Weighted clusters for the spin-1/2 XY model in a field on a four-coordinated tetragonal net, J = (0.2, 0.5, 1), Δ = 0, h = 0.6

Spins 1/2 sit on an infinite four-coordinated tetragonal net. Its 3D cell has four sites (A1 to A4), and A1(1,0,0) is A1 shifted by (1,0,0) cells. Each cell's eight bonds form three symmetry classes:
class 1, J₁ = 0.2: A1–A1(1,0,0), A2–A2(0,1,0), A3–A3(0,1,0), A4–A4(1,0,0) (making chains)
class 2, J₂ = 0.5: A1–A4, A2–A3 (making dimers)
class 3, J₃ = 1: A1–A2, A3–A4(0,0,1) (making dimers)
H = Σ J (SˣᵢSˣⱼ + SʸᵢSʸⱼ + Δ SᶻᵢSᶻⱼ) − h Σ Sᶻᵢ counts each bond once, with Δ = 0, h = 0.6 and ħ = 1. Bound the ground-state energy per site, e.

Bounds are rounded outwards (lower ones down, upper ones up), and a tiny safety margin can shift even round values. Gaps and percentages come from the printed numbers.

Let t₁, t₂, t₃ be the means of ⟨SˣSˣ + SʸSʸ⟩ over each class, z₁, z₂, z₃ those of ⟨SᶻSᶻ⟩ over each class and m that of ⟨Sᶻ⟩ over the sites. Then e = 0.2 t₁ + 0.25 t₂ + 0.5 t₃ − 0.6 m. Let each bond take the field (6/19)|J| from each end. One bond splits by its total Sᶻ, with levels −0.1, 0.1, −6/95, 6/95 in class 1; −0.25, 0.25, −3/19, 3/19 in class 2; −0.5, 0.5, −6/19, 6/19 in class 3. Term by term, e ≥ −0.1 − (1/2) × 0.25 − (1/2) × 0.5 = −0.4750.

Any state bounds e from above. These repeat a unit along the given cell vectors, perhaps with commuting or disjoint gates on top, so that interval arithmetic can evaluate them on the infinite lattice.
optimized unit | repeated by | e ≤
eight unentangled spins | (1,1,0) (1,−1,0) (0,0,1) | −0.3322
eight spins with 16 commuting gates exp(−iθSᶻSᶻ), one a bond, in local axes | (1,1,0) (1,−1,0) (0,0,1) | −0.3450
one 16-site cluster | (2,−2,0) (1,1,0) (1,−1,1) | −0.3459
one 16-site cluster joined by four 4-site gates | (2,−2,0) (1,1,0) (1,−1,1) | −0.3470

For Anderson's cluster bound, spread one cell's total couplings, 0.8 for t₁, 1 for t₂, 2 for t₃, 0 for z₁, 0 for z₂, 0 for z₃ and −2.4 for m, over the matching terms in a cluster, to make an operator W. Averaged over its symmetry copies, ⟨W⟩ = 4e in the ground state, so e ≥ λ/4 for its lowest eigenvalue λ. The weights can be tuned, and other terms added with weights that cancel over equivalent places, since neither changes that average. These are six of 50 clusters tried with tuned weights, each the best trade-off of bound and simplicity in its size range, except V, picked as a weaker contrast:
I, A1 with its four neighbours and one further site: A1, A4, A2, A3(0,0,−1), A1(1,0,0), A1(−1,0,0)
II, a square with four of its eight neighbours: A1, A4, A4(1,0,0), A1(1,0,0), A2, A2(1,0,0), A3(0,0,−1), A3(1,0,−1)
III, a class-3 bond with its six neighbours and two further sites: A1, A2, A3, A4, A3(0,0,−1), A4(0,0,1), A1(1,0,0), A1(−1,0,0), A2(0,1,0), A2(0,−1,0)
IV, a square with four of its eight neighbours and four further sites: A1, A4, A4(1,0,0), A1(1,0,0), A2, A2(1,0,0), A3(0,0,−1), A3(1,0,−1), A3, A2(0,0,−1), A3(1,0,0), A2(1,0,−1)
V, an octagon with four of its 16 neighbours: A1, A2, A3, A4(0,0,1), A4(1,0,1), A3(1,0,0), A2(1,0,0), A1(1,0,0), A4, A1(0,0,1), A4(1,0,0), A1(1,0,1)
VI, a class-3 bond with its six neighbours and six further sites: A1, A2, A3, A4, A3(0,0,−1), A4(0,0,1), A1(1,0,0), A1(−1,0,0), A2(0,1,0), A2(0,−1,0), A3(0,1,0), A3(0,−1,0), A4(1,0,0), A4(−1,0,0)

The table has certified lower bounds on e, with the number of free weights in brackets. The gap is from a row's best bound to the best trial state's energy, relative to that energy's magnitude, 0.3470.
cluster | sites | bonds by class | equal weights | tuned weights | added pair terms | added three-site terms | gap | seconds
I | 6 | 2+1+2 | −0.4114 | −0.3664 (6) | −0.3663 (8) | −0.3663 (16) | 5.6% | 0.3
II | 8 | 2+2+4 | −0.3836 | −0.3631 (1) | none free | none free | 4.6% | 0.5
III | 10 | 4+2+3 | −0.4140 | −0.3589 (5) | −0.3587 (7) | −0.3586 (15) | 3.3% | 1
IV | 12 | 2+6+4 | −0.4002 | −0.3583 (4) | −0.3577 (8) | −0.3575 (20) | 3.0% | 3
V | 12 | 4+6+4 | −0.3818 | −0.3600 (6) | −0.3582 (8) | −0.3581 (20) | 3.2% | 3
VI | 14 | 8+6+3 | −0.4328 | −0.3564 (10) | −0.3553 (20) | not run | 2.4% | 14
On VI, tuned weights close 89% of the gap from −0.4328 and added pair terms 1.3%.

Number the sites of III from 1 to 10. Each row's terms share its weight evenly.
for | terms | equal weight | mean in a ground state of that W | tuned weight
t₁ | 1–7, 1–8, 2–9, 2–10 | 0.8 | −0.068 | 0.8
t₂ | 1–4, 2–3 | 1 | −0.302 | 1
t₃ | 1–2 | 2/3 | −0.250 | 1.325
t₃ | 3–6, 4–5 | 4/3 | −0.310 | 0.675
z₁ | 1–7, 1–8, 2–9, 2–10 | 0 | 0.083 | 0
z₂ | 1–4, 2–3 | 0 | −0.072 | 0
z₃ | 1–2 | 0 | −0.029 | 0.04
z₃ | 3–6, 4–5 | 0 | −0.071 | −0.04
m | 1, 2 | −0.48 | 0.178 | −1.485
m | 3, 4 | −0.48 | 0.098 | −0.509
m | 5, 6 | −0.48 | 0.254 | −0.226
m | 7, 8, 9, 10 | −0.96 | 0.485 | −0.18
Equal weights let m be 0.098 on site 3 but 0.485 on the equivalent site 7. Tuning gives these two terms the weights −0.25 and −0.045, and both means become 0.221 in a mixture of the tuned W's lowest states. For total Sᶻ = 1, 2, 3, 4, 5, W's lowest levels are −1.4070, −1.4353, −1.4353, −1.3936, −1.2000, and no other sector goes below the least of them. With these rounded weights, interval Cholesky factorization proves W ≥ −1.4354, so e ≥ −0.3589.

That optimum still tells apart operators that the lattice makes equivalent. Added terms equalize the set below, the best of up to four tried, using one of the two further free weights.
added terms | mean beforehand | weight
SˣSˣ + SʸSʸ on 1–3, 2–4 | 0.198 | 0.274
SˣSˣ + SʸSʸ on 1–5, 2–6 | 0.193 | −0.274
The twelve earlier weights are now 0.8, 1, 2.024, −0.024, 0, 0, −0.547, 0.547, −1.573, −0.395, −0.256, −0.176. With this rounding, W ≥ −1.4345, so e ≥ −0.3587, a gain of 0.0002.

The best lower bound is the table's entry for VI with added pair terms, whose certificate isn't printed. So −0.3553 ≤ e ≤ −0.3470, which is 0.0148 to 0.0231 below the unentangled state's −0.3322. Diagonalizing 16 sites with periods (2,−2,0) (1,1,0) (0,0,1) gives an uncertified −0.3558, which the lower bound rules out for the infinite lattice.
uncertified mean | optimum of cluster VI | best trial state | difference × coefficient in e
t₁ | −0.1889 | −0.1642 | 0.0049
t₂ | −0.2086 | −0.1938 | 0.0037
t₃ | −0.2512 | −0.2296 | 0.0108
z₁ | 0.0393 | 0.0571 | 0.0000
z₂ | 0.0229 | 0.0393 | 0.0000
z₃ | −0.0038 | 0.0168 | 0.0000
m | 0.2328 | 0.2515 | −0.0112
The last column adds up to 0.0082, which differs from cluster VI's gap of 0.0083 owing to rounding.

Retuning cluster IV, without added terms, at other values of h gives these bounds, beside some of its uncertified means:
h | e ≥ | m
0 | −0.2964 | 0.00
0.2 | −0.3012 | 0.06
0.4 | −0.3208 | 0.14
0.8 | −0.4160 | 0.33
1 | −0.5001 | 0.50
1.4 | −0.7001 | 0.50
Used as a trial state at another h, the original ground state has energy e + (−m)(h − 0.6), which can't be below that row's bound. Since e ≤ −0.3470, h = 0.8 gives m ≤ (−0.4160 + 0.3470)/(−0.2) ≤ 0.345 and h = 0.4 gives m ≥ (−0.3208 + 0.3470)/0.2 ≥ 0.131.